Sobolev-type inequalities for a Coulomb-plus-quadratic potential in three dimensions

(a) A particle in three dimensions has H = −∇² + V with V = 2r² − 6/r (ħ²/2m = 1). E₀ is its lowest energy. Bound E₀ from below by integrals over the classically allowed region.
(b) As in (a), with V = 4r² − 6/r.

Bounds are rounded outwards (lower ones down, upper ones up), and integrals are rounded up. Gaps and percentages come from the rounded numbers as printed.

(a) The ground state has no node, so work among radial states. Here ∇²ψ = ψ″ + 2ψ′/r, with weight r².

On the line, a well −v binds with energy at most κ², where κ^(2p − 1) = Cₚ∫vᵖ, C₁ = 1/2, C₂ = 3/16 and C₃ = 5/36 (Keller's sharp form of Sobolev's inequality). In the variable ln r, H ≥ μ says that the well r²(μ − V) binds with κ ≤ 1/2. V increases, so for μ = V(R) it is enough that Cₚ∫r^(2p − 1)(μ − V)ᵖ dr over (0, R) is at most (1/2)^(2p − 1).

With r = Rs, μ − V = a(1 − s²) + b(1/s − 1), where a = 2R² and b = 6/R. Let Iₚ = ∫r^(2p − 1)(μ − V)ᵖ over (0, R).

I₁ = R²(a/4 + b/2) = R⁴/2 + 3R. At R = 0.33, with each term rounded up, that is at most 0.006 + 0.99 = 0.996, within the allowed 1, so E₀ ≥ 2·0.33² − 6/0.33 > −17.97.

I₂ = R⁴(a²/24 + ab/10 + b²/12) = R⁸/6 + 6R⁵/5 + 3R². At R = 0.45, with each term rounded up, that is at most 0.0003 + 0.0222 + 0.6075 = 0.63, within the allowed 2/3, so E₀ ≥ 2·0.45² − 6/0.45 = −7757/600 > −12.93.

I₃ = R⁶(a³/120 + 11a²b/420 + 9ab²/280 + b³/60) = R¹²/15 + 22R⁹/35 + 81R⁶/35 + 18R³/5. At R = 0.39, with each term rounded up, that is at most 0.0001 + 0.0002 + 0.0082 + 0.2136 = 0.2221, within the allowed 9/40, so E₀ ≥ 2·0.39² − 6/0.39 > −15.09.

Upper bound. The mean energy of any trial state is at least E₀. The state ψ = e^(−ar) has ⟨rⁿ⁺¹⟩/⟨rⁿ⟩ = (n + 3)/(2a), and kinetic energy a². So ⟨H⟩ = a² + 6/a² − 6a, which has a minimum near a = 3.19, and a = 3 gives E₀ ≤ 9 + 2/3 − 18 = −25/3 < −8.33.

So −12.93 ≤ E₀ ≤ −8.33, a gap of 46% of the kinetic energy (10.1). Numerically (uncertified) E₀ ≈ −8.396. On the same scale the lower bounds −17.97, −12.93 and −15.09 miss it by 95%, 45% and 66%, and the upper by 0.65%.

(b) With r = Rs, μ − V = a(1 − s²) + b(1/s − 1), where a = 4R² and b = 6/R.

I₁ = R²(a/4 + b/2) = R⁴ + 3R. At R = 0.32, with each term rounded up, that is at most 0.0105 + 0.96 = 0.9705, within the allowed 1, so E₀ ≥ 4·0.32² − 6/0.32 = −45851/2500 > −18.35.

I₂ = R⁴(a²/24 + ab/10 + b²/12) = 2R⁸/3 + 12R⁵/5 + 3R². At R = 0.45, with each term rounded up, that is at most 0.0012 + 0.0443 + 0.6075 = 0.653, within the allowed 2/3, so E₀ ≥ 4·0.45² − 6/0.45 = −3757/300 > −12.53.

I₃ = R⁶(a³/120 + 11a²b/420 + 9ab²/280 + b³/60) = 8R¹²/15 + 88R⁹/35 + 162R⁶/35 + 18R³/5. At R = 0.38, with each term rounded up, that is at most 0.0001 + 0.0005 + 0.014 + 0.1976 = 0.2122, within the allowed 9/40, so E₀ ≥ 4·0.38² − 6/0.38 > −15.22.

Upper bound. The state ψ = e^(−ar) has ⟨rⁿ⁺¹⟩/⟨rⁿ⟩ = (n + 3)/(2a), and kinetic energy a². So ⟨H⟩ = a² + 12/a² − 6a, which has a minimum near a = 3.33, and a = 7/2 gives E₀ ≤ 49/4 + 48/49 − 21 = −1523/196 < −7.77.

So −12.53 ≤ E₀ ≤ −7.77, a gap of 44% of the kinetic energy (10.9). Numerically (uncertified) E₀ ≈ −7.869. On the same scale the lower bounds −18.35, −12.53 and −15.22 miss it by 96%, 43% and 67%, and the upper by 0.91%.